Temple's bound for an excited level of Be₂H₃¹⁰⁺ as a piece of the body-centred cubic lattice

Nuclei 1–5, of charges 1, 1, 1, 4, 4, are fixed at (0,0,2), (1,1,1), (1,1,3), (2,2,0) and (2,2,4), in units of 0.5/√3. An electron in ℝ³, at distances r₁, …, r₅ from them, has H = −½Δ − 1/r₁ − 1/r₂ − 1/r₃ − 4/r₄ − 4/r₅ in atomic units. We enclose the lowest level E that transforms like z under C₂v, about the centroid, from a trial function's mean ⟨H⟩ and variance σ².

Bounds are rounded outwards (lower ones down, upper ones up), and gaps come from the printed numbers. Each basis's ⟨H⟩ and Eckart's numerator are rounded up, and ρ and Eckart's denominator down.

The point group C₂v makes the sites within {2,3} and {4,5} equivalent. The distances, which the sums use unrounded, are
site | to 1 | to 2 | to 3 | to 4 | to 5 | others' charge/distance, summed
1 | 0 | 0.5 | 0.5 | 1 | 1 | 12.0
2 | 0.5 | 0 | 0.577 | 0.5 | 0.957 | 15.9
4 | 1 | 0.5 | 0.957 | 0 | 1.15 | 7.51

All trial functions below have E's symmetry. If ρ is at most the next level of that symmetry, then ⟨(H−E)(H−ρ)⟩ ≥ 0, so E ≥ ⟨H⟩ − σ²/(ρ − ⟨H⟩) once ⟨H⟩ < ρ. Birman–Schwinger with N Sturmian shells on each of the 5 sites and a bounded tail certifies these floors under the first three such levels:
N | lowest | second | third | time
2 | −20.4 | −10.4 | −9.43 | 50 ms
4 | −16.1 | −7.50 | −6.53 | 40 ms
6 | −15.4 | −7.12 | −6.18 | 70 ms
8 | −15.2 | −7.05 | −6.09 | 0.2 s
12 | −15.1 | −7.02 | −6.05 | 1.8 s
14 | −15.05 | −7.006 | −6.036 | 4.0 s
So take ρ = −7.01.

As a first trial function u, add up
e^(−2rᵢ²) + 2e^(−10rᵢ²) for i = 2, and its negative for i = 3;
3e^(−2rᵢ²) + 10e^(−10rᵢ²) + 6e^(−60rᵢ²) for i = 4, and its negative for i = 5.
With T = −½Δ and V = T − H, normalized u has ⟨T⟩ = 9.18, ⟨V⟩ = 24.01, ‖Tu‖² = 255.3, 2⟨Tu,Vu⟩ = 796.9 and ⟨V²⟩ = 822.4. So ⟨H⟩ is in [−14.83, −14.82] and σ² = ‖Hu‖² − ⟨H⟩² ≈ 255.3 − 796.9 + 822.4 − 219.7, from unrounded integrals, is at most 61.1, which gives E ≥ −14.83 − 61.1/7.81 ≥ −22.7.

Now give each site Gaussians with exponents 0.2×2.5ʲ, j = 0–32 for s, 0–16 for p, 0–7 for d and 2–5 for f, and keep their combinations of that symmetry; the interval integrals take 21 s. Temple uses the Ritz vector, and Lehmann's bound is Temple's maximized over the basis, which grows in j or in angular momentum, whichever gives the smaller σ². The split is the percentage of σ² within 0.025 of a site, from 0.025 to 0.25, and beyond 0.25 (uncertified).
basis | size | ⟨H⟩ | σ² ≤ | split | Temple | Lehmann | its gap/(−E)
s, j≤4 | 10 | −14.34 | 82.9 | 38/54/8 | −25.7 | −18.3 | 26%
s, j≤7 | 16 | −14.95 | 50.4 | 85/14/1 | −21.3 | −17.5 | 17%
s, j≤11 | 24 | −14.968 | 10.5 | 91/4/5 | −16.29 | −15.94 | 6.5%
s, j≤16 | 34 | −14.968 | 1.88 | 53/21/26 | −15.21 | −15.17 | 1.3%
s, j≤21 | 44 | −14.9687 | 1.000 | 13/39/48 | −15.095 | −15.063 | 0.63%
sp, j≤21 | 129 | −15.0031 | 0.126 | 81/10/9 | −15.019 | −15.018 | 0.099%
sp, j≤26 | 139 | −15.00311 | 0.0349 | 31/36/33 | −15.0075 | −15.0072 | 0.027%
spd, j≤26 | 195 | −15.00340 | 0.0117 | 89/4/7 | −15.0049 | −15.0049 | 0.010%
spd, j≤32 | 207 | −15.003407 | 0.00202 | 35/23/42 | −15.00366 | −15.00364 | 0.0016%
spdf, j≤32 | 247 | −15.003417 | 0.00132 | 55/15/30 | −15.00359 | −15.00357 | 0.0010%
In the last row Temple's bound is 0.00132/7.99 ≈ 0.00017 under ⟨H⟩, and beats the Sturmian floor −15.05.

Raising the top exponent from 4.4×10⁹ to 1.1×10¹² divides σ² by 5.8 and lifts Temple's bound by 0.0012, while the unrounded ⟨H⟩ moves by less than 10⁻⁹. A missing cusp costs variance in proportion to (charge × ψ)² at the site. The best ψ has |ψ| < 0.0001 at {1}, |ψ| = 0.68 at {2,3} and |ψ| = 3.4 at {4,5}, which, counting every site, predicts shares of <1%, <1% and 100%; within 0.025 of the sites, the row s, j≤11 has <1%, <1% and 100%. In the row s, j≤4, Lehmann's vector cuts Temple's error, measured from −15.003417, 3.2-fold although only 35% of it is the wanted state; 45% is the last row's second Ritz state, at −7.00.

Leaving out some of the 247 functions moves the two unrounded bounds as follows:
left out | ⟨H⟩ rises by | Lehmann falls by
j>11 | 7.5×10⁻⁵ | 0.24
exponents up to 0.5 | 1.4×10⁻⁶ | 1.4×10⁻⁶
p | 0.00045 | 0.0054
d | 0.00017 | 0.0017
f | 9.7×10⁻⁶ | 7.2×10⁻⁵
those on {1} | 2.2×10⁻⁶ | 4.4×10⁻⁵
those on {2,3} | 0.0032 | 0.011
those on {4,5} | 0.67 | 1.4

With ρ = −10.4 from N = 2, Temple's last gap would be 0.00029 in place of 0.00017. Lehmann's method with two levels under ρ = −6.04 gives E ≥ −15.00356. Its floor for the second level of this symmetry, with the second Ritz value, puts that level in [−6.99685, −6.99650], which is [8.00656, 8.00706] above E. By Eckart's inequality, at most (⟨H⟩ − E)/(ρ − E) ≤ 0.00015/7.99 ≤ 1.9×10⁻⁵ of the last Ritz vector's squared norm lies outside the true state. Altogether −15.00356 ≤ E ≤ −15.003417.